How strongly is ⁶⁹Ga⁺–⁴He bound?

Let ρ = r/(3.3 Å) > 0 be the scaled separation in ⁶⁹Ga⁺–⁴He, and u = 1/ρ. At rotational quantum number J, in cm⁻¹,

H = −B d²/dρ² + BJ(J + 1)u² + V, B = 0.4092, V = −43u⁴ − 301u⁶ + 240u⁸.

B belongs to the reduced mass 3.783 daltons. V was fitted to counterpoise-corrected CCSD(T) energies in a diffuse triple-zeta basis from 2.7 to 6.3 Å (rms error 2% of the depth), so its coefficients are not the true long-range constants. The rounded numbers define H, whose continuum starts at 0.

Bound the lowest energy E at J = 0, and find the highest J at which H has a negative eigenvalue. All claims are about this model, not about experiment.

Bounds, including the tabulated min U and any figure marked "at least" or "at most", are rounded outwards (lower ones down, upper ones up). The percentages below come from the printed numbers.

V is lowest at u = 1.0138 (r = 3.255 Å), so E ≥ −104.42. The harmonic quantum there is 62.53. For any W(u), H = B(−d/dρ + W)(d/dρ + W) + U at J = 0, with U = V − 0.4092(W² + u² dW/du), so E ≥ min U. The wall 240u⁸ keeps U bounded below only if W has degree at most 4, with a top coefficient of at most 24.3 in size. With a constant and one power, the bounds and their slack (the distance to the best upper bound below, −75.848) are:

W | min U | slack/zero-point energy (28.6)
15 − 15u | −99 | 81%
14.9 − 16u² | −92 | 56%
14.4 − 15u³ | −85.8 | 35%
13.95 − 15.5u⁴ | −79.7 | 13%

The best of these has U ≈ −79.631 + 133.959u⁴ + 25.370u⁵ − 301.000u⁶ + 141.690u⁸, with minima −79.63 at u = 0 and −79.66 at u = 1.01. Each row below adds the power for which the search found the highest bound (the time is for its last solution alone):

added | W | min U | slack | time
u² | 11.4722 + 9.4543u² − 22.7066u⁴ | −75.889 | 0.14% | 400 ms
u | 13.6167 − 5.7948u + 13.8675u² − 23.4705u⁴ | −75.872 | 0.084% | 300 ms
u³ | 13.6151 − 5.1829u + 12.0215u² + 1.859u³ − 24.0937u⁴ | −75.869 | 0.073% | 100 ms

From above, ρ^72 exp(−69.2ρ) has ⟨uⁿ⟩ = 138.4ⁿ(144 − n)!/144!. Its kinetic energy is 13.703 and ⟨V⟩ = −38.265 − 263.654 + 212.986, so E ≤ −75.23. With the same exponential, Ritz's method gives −75.824 with ρ^71 to ρ^74, −75.847 with ρ^69 to ρ^78 and −75.848 with ρ^62 to ρ^91. The dissociation energy of ⁶⁹Ga⁺–⁴He thus lies in [75.848, 75.869] cm⁻¹, at least 72.6% of the well's depth. The harmonic level, min V plus half the quantum or −73.155, is too high by at least 2.6.

Rotation unbinds the pair once 0.4092J(J + 1) + U/u² ≥ 0 everywhere. With W = 0, V/u² ≥ −107.56, which rules out J ≥ 16. With W = 14.19u − 19u⁴,

U/u² ≈ −88.201 − 43.000u² + 251.748u³ − 301.000u⁴ + 92.279u⁶ ≥ −88.522,

and 0.4092·15·16 = 98.208 rules out J ≥ 15. At J = 14, 60 powers of ρ give an energy of at most −0.847. So the last bound rotational level of ⁶⁹Ga⁺–⁴He has J = 14.

Gaps and ratios use the printed bounds unless stated. Intermediate decimals and uncertified values are each rounded from full precision, but the harmonic level uses the printed min V and quantum. The final lower bound is that of the W with 5 adjustable terms.